Lehmann's bounds on two ¹Σg⁺ levels of BHe₂⁷⁺ (line, R = 0.5 bohr)

Two electrons move in the continuum around fixed nuclei: He(1), B and He(2) lie on a line in that order, with spacing R, where R = 0.5. In atomic units Ĥ = h₁ + h₂ + 1/r₁₂, with h = −∇²/2 − 2/r_He(1) − 5/r_B − 2/r_He(2). Energies omit the nuclear repulsion, 2·10/0.5 + 4/1 = 44. The point group is D∞h, of whose rotations about the z axis only multiples of 45° are used to sort the states. In the sector ¹Σg⁺ (totally symmetric), the levels are E₀ ≤ E₁ ≤ …, with each multiplet counted once. Enclose the lowest few together.

Energy bounds are rounded outwards (lower ones and ρ down, upper ones up), and certified gaps are rounded up. The height above E₀ and its percentage come from the printed bounds.

The states of h below −2.03 are counted by the eigenvalues above 1 of its Birman–Schwinger kernel. Expanding that in 1950 Sturmians, with a bound on the rest, shows that eigenvalue number 31 is at most 0.923, so there are only 30: 6×σg + 4×σu + 4×πu + 2×πg + 2×δg + δu + φu. Gaussian orbitals |i⟩ approximate those, and 3×σu + 3×σg + 2×πu + πg + δg more, marked °, allow for correlation. Bounds on their residuals prove h ≥ Σ eᵢ|i⟩⟨i| − 2.03(1 − P), where P projects on all 44. These are the main ones used below, with their radius about the centre of charge, their mean inverse distance from each kind of centre (which shows where they sit) and their e:

orbital | √⟨r²⟩ | ⟨1/r_He(1)⟩ | ⟨1/r_B⟩ | e
1σg | 0.334 | 2.03 | 5.07 | −20.462
2σg | 0.902 | 1.51 | 1.98 | −7.882
3σg | 1.1 | 1.27 | 1.11 | −5.104
4σg | 1.9 | 0.72 | 0.89 | −3.755
5σg | 2.3 | 0.65 | 0.59 | −2.750
6σg | 3.2 | 0.43 | 0.51 | −2.202
7σg° | 1.6 | 2.23 | 1.28 | −0.884

Without repulsion a configuration has its bare energy, the sum of its e. A state with an electron outside P is only known to lie above −20.462 − 2.03 = −22.492, a ceiling on every bound from these orbitals. Bazley's projection restores part of the repulsion: by Cauchy–Schwarz, 1/r₁₂ is at least the operator that is (Q r₁₂ Q)⁻¹ on a set Q of configurations and 0 elsewhere, so that replacement lowers every level.

Alone in Q, a configuration is lifted by 1/⟨r₁₂⟩, which is less than its true ⟨1/r₁₂⟩, while the others stay at their bare energies. The lowest few are:

sector | configuration | bare | ⟨r₁₂⟩ | bare + 1/⟨r₁₂⟩ | ⟨1/r₁₂⟩
¹Σg⁺ | (1σg)² | −20.462 − 20.462 = −40.924 | 0.4236 | −38.56 | 3.19
¹Σg⁺ | 1σg 2σg | −20.462 − 7.882 = −28.344 | 0.8712 | −27.20 | 1.75
¹Σg⁺ | 1σg 3σg | −20.462 − 5.104 = −25.566 | 1.096 | −24.65 | 1.13
¹Σg⁺ | 1σg 4σg | −20.462 − 3.755 = −24.217 | 1.786 | −23.66 | 0.809
¹Σg⁺ | 1σg 5σg | −20.462 − 2.750 = −23.212 | 2.211 | −22.76 | 0.595
¹Σg⁺ | 1σg 6σg | −20.462 − 2.202 = −22.664 | 3.042 | −22.34 | 0.476
¹Σg⁺ | 1σg 7σg° | −20.462 − 0.884 = −21.346 | 1.311 | −20.58 | 1.28

That projection supplies a ρ ≤ Eₙ. Take the lowest n Ritz functions ψ of K correlated Gaussians, with upper bounds λ and residuals r = (Ĥ − λ)ψ. If their matrix of (Ĥ − x)(Ĥ − ρ) has k negative eigenvalues, then at least k levels lie between x and ρ, so Eₙ₋ₖ > x. That is Lehmann's bound. Even with half its kinetic energy, h is certified to stay above −34. So with T the electrons' kinetic energy and any s > 0, Ĥ + c ≥ (T + s)/2 for c = 68 + s/2. Dividing the product by Ĥ + c gives a weighted bound, in which (ρ + c)μ takes the place of ‖r‖² when x is near λ, for a certified μ ≥ 2⟨r|(T + s)⁻¹|r⟩. For comparison, "one by one" estimates the gap from applying that to single functions from the top down, each taking as its ρ the better of the result for the level above and Bazley's bound on it.

¹Σg⁺ has 9·10/2 (σg⊗σg) + 7·8/2 (σu⊗σu) + 6·7/2 (πu⊗πu) + 3·4/2 (πg⊗πg) + 3·4/2 (δg⊗δg) + 1·2/2 (δu⊗δu) + 1·2/2 (φu⊗φu) = 108 configurations. With Q made from the lowest orbitals:

orbitals | size of Q | E₀ ≥ | E₁ ≥ | E₂ ≥
1 | 1 | −38.564 | −28.344 | −25.566
2 | 2 | −38.541 | −28.344 | −25.566
4 | 3 | −38.525 | −28.344 | −25.566
5 | 5 | −38.416 | −27.084 | −25.566
8 | 9 | −38.415 | −27.079 | −24.634
13 | 14 | −38.403 | −27.078 | −24.634
18 | 29 | −38.379 | −27.021 | −24.598
30 | 49 | −38.365 | −27.003 | −24.597
37 | 77 | −38.266 | −26.918 | −24.547
44 | 108 | −38.072 | −26.789 | −24.526

Take n = 2, ρ = −24.526, s = 20 and c = 78. In brackets is each Ritz value's gap to its weighted lower bound, with both rounded outwards:

K | λ₀ | λ₁ | seconds
8 | −37.711 (1.317) | −26.491 (8.091) | 0.3
16 | −37.836 (0.282) | −26.649 (2.361) | 0.6
32 | −37.861 (0.041) | −26.694 (0.361) | 1.4
64 | −37.8649 (0.0038) | −26.699 (0.040) | 4.1
128 | −37.86526 (0.00030) | −26.7005 (0.0029) | 16
256 | −37.865285 (0.000036) | −26.70058 (0.00038) | 65

At K = 256, the certified gaps compare with the estimates from the matrix's diagonal alone:

level | ‖r‖²/(ρ − λ) | unweighted gap | μ(ρ + c)/(ρ − λ) | weighted gap | one by one
E₀ | 3.37/13.339285 ≈ 0.25 | 0.26 | 8.76×10⁻⁶·53.474/13.339285 ≈ 3.5×10⁻⁵ | 0.000036 | 4.0×10⁻⁵
E₁ | 3.12/2.17458 ≈ 1.4 | 1.5 | 1.50×10⁻⁵·53.474/2.17458 ≈ 0.00037 | 0.00038 | 0.00037

level | leading configurations (uncertified) | best enclosure | height above E₀
E₀ | (1σg)² 99% | [−37.865321, −37.865285] | —
E₁ | 1σg 2σg 96% | [−26.70096, −26.70058] | [11.164325, 11.164741] (±0.0019%)